Density-matrix conditions for a nine-site piece of the triangular lattice in the extended Hubbard model

The sites, with one orbital each, lie on a triangular grid:

   1   2
 3       4   5
   6   7   8
         9

The 12 nearest-neighbour bonds are 1–2, 4–5, 6–7–8–9, 1–3, 2–4, 3–6, 4–7, 4–8, 5–8 and 7–9. The Hamiltonian is H = −t Σ hᵢⱼ + U Σ nᵢ↑nᵢ↓ + V Σ (nᵢ − 1)(nⱼ − 1), where hᵢⱼ = Σσ (c†ᵢσ cⱼσ + h.c.) hops along a bond. Here t = 1, U = 6 and V = 3 on the bonds, so energies are in units of t.

We bound E₀, the lowest energy of this finite lattice model with nine electrons and any spin, by minimizing ⟨H⟩ under conditions that every two-electron density matrix obeys. The dual solutions are verified in interval arithmetic.

Bounds are rounded outwards (lower ones down, upper ones up, after a tiny safety margin that can shift even round values). Gaps, gains and their percentages come from the printed numbers.

The one-electron levels are −3.113, −1.600, −1.194, −0.295, 0, 1.173, 1.295, 1.540 and 2.194, so nine free electrons leave an open shell, with one in the orbital at 0. The best determinant found gives E₀ ≤ −6.063 and a Lanczos vector of spin 1/2 over 15,876 determinants gives E₀ ≤ −6.941, a correlation energy of 0.878.

Averaged over spin rotations and the symmetry (1↔3, 2↔6, 4↔7, 5↔9), the one- and two-electron density matrices have 906 distinct entries, which fix ⟨H⟩ and are tied by ⟨Σnᵢ⟩ = 9 and ⟨c†c(Σnᵢ − 9)⟩ = 0. Condition D asks for ⟨A†A⟩ ≥ 0 for every combination A of products cc, which gives blocks of 45 singlet and 36 triplet pairs. Alone, it lets all 36 electron pairs take the ground state of two electrons with the one-body terms divided by 8, after the products of charges are expanded. That energy is at least −2.7180 for a singlet and −2.7144 for a triplet, so E₀ ≥ 36 + 36×(−2.7180) = −61.8480. This puts 4.71 electrons in one orbital.

Q does the same for c†c†, and G for c†c less a constant, with 81 charge and 81 spin operators. T1 and T2 ask for ⟨A†A + AA†⟩ ≥ 0 with A made of ccc or of c†cc, in which three-electron terms cancel. Here their terms lie on at most two sites or on one of the 18 connected triples. Symmetry splits the blocks further.

conditions | largest block | seconds | E₀ ≥ | gap/correlation energy
DQ | 25 | 0.5 | −36.001 | 3310%
DG | 41 | 1.2 | −7.972 | 117%
DQG | 41 | 1.5 | −7.936 | 113%
DQG + T1 | 54 | 1.9 | −7.787 | 96%
DQG + T2 terms within a bond | 41 | 1.7 | −7.936 | 113%
DQG + T2 terms on any two sites | 113 | 2.4 | −7.866 | 105%
DQG + T1 + T2 | 167 | 6.7 | −7.640 | 80%
DQG at Sᶻ = ½, without the spin average | 81 | 21 | −7.776 | 95%

The optima found violate the missing conditions by these lowest eigenvalues, for A with a unit vector of coefficients over distinct products of spin orbitals.

optimum | Q (singlet, triplet) | G (charge, spin) | T1 (spin ½, 3/2) | T2 (spin ½, 3/2)
D | −3.3, −3.3 | −15, −16 | −3.4, −1.4 | −12, −12
DQ | imposed | −1.9, −1.1 | −0.50, −0.50 | −1.9, −1.1
DG | −0.081, −0.015 | imposed | −0.059, −0.033 | −0.057, −0.043
DQG | imposed | imposed | −0.049, −0.038 | −0.052, −0.041
DQG + T1 | imposed | imposed | imposed | −0.022, −0.019

A most violated T2 operator at the DQG optimum has 2%, 85% and 13% of its weight on one, two and three sites. Of the 0.296 that T1 and T2 gain together, T1 alone brings 50% and T2 within bonds 0%. Taking one block out of DQG lowers its unrounded bound by 28.065 for G's charge block, 0.391 for G's spin block, 0.038 for D's singlets, 0.030 for D's triplets, 0.027 for Q's singlets and 0.007 for Q's triplets. Some of the uncertified optimal moments compare with the symmetry-averaged trial state's as follows.

moment | DQ | DQG | all five | trial state
⟨n₁⟩ | 1.000 | 1.000 | 1.000 | 0.997
⟨n₂⟩ | 1.000 | 1.019 | 1.018 | 1.008
⟨n₄⟩ | 1.000 | 0.990 | 0.991 | 0.995
⟨n₅⟩ | 1.000 | 1.036 | 1.043 | 1.093
⟨n₈⟩ | 1.000 | 0.912 | 0.898 | 0.813
⟨n₁↑n₁↓⟩ | 0.000 | 0.222 | 0.212 | 0.224
⟨n₂↑n₂↓⟩ | 0.000 | 0.250 | 0.233 | 0.231
⟨n₄↑n₄↓⟩ | 0.000 | 0.293 | 0.260 | 0.250
⟨n₅↑n₅↓⟩ | 0.000 | 0.151 | 0.158 | 0.197
⟨n₈↑n₈↓⟩ | 0.000 | 0.085 | 0.117 | 0.114
⟨h₁₂⟩ | 0.000 | 1.094 | 1.113 | 1.354
⟨h₁₃⟩ | 0.000 | 0.981 | 1.018 | 0.835
⟨h₂₄⟩ | 0.000 | 0.908 | 0.980 | 0.785
⟨h₄₅⟩ | 0.000 | 0.793 | 0.782 | 0.914
⟨h₄₇⟩ | 0.000 | 0.579 | 0.612 | 0.589
⟨S₁·S₂⟩ | 0.000 | −0.237 | −0.239 | −0.298
⟨S₁·S₃⟩ | 0.000 | −0.204 | −0.201 | −0.125
⟨S₂·S₄⟩ | 0.000 | −0.129 | −0.168 | −0.106
⟨S₄·S₅⟩ | 0.000 | −0.105 | −0.119 | −0.131
natural occupation 4 | 1.000 | 1.429 | 1.389 | 1.697
natural occupation 5 | 1.000 | 1.215 | 1.259 | 1.010
natural occupation 6 | 1.000 | 0.262 | 0.240 | 0.230

As the electron number N varies, the first three rungs give these lower bounds.

N | best determinant | trial spin | E₀ ≤ | DQ | DG | DQG | last gap/correlation energy
5 | −5.772 | 1/2 | −6.479 | −13.050 | −6.940 | −6.937 | 65%
6 | −7.687 | 0 | −8.982 | −20.709 | −9.649 | −9.638 | 51%
7 | −8.704 | 1/2 | −9.647 | −26.404 | −10.663 | −10.649 | 106%
8 | −8.145 | 0 | −9.000 | −31.667 | −10.096 | −10.076 | 126%
9 | −6.063 | 1/2 | −6.941 | −36.001 | −7.972 | −7.936 | 113%
10 | −1.877 | 0 | −3.184 | −25.674 | −4.169 | −4.039 | 65%
11 | 3.791 | 1/2 | 2.870 | −14.476 | 1.371 | 1.816 | 114%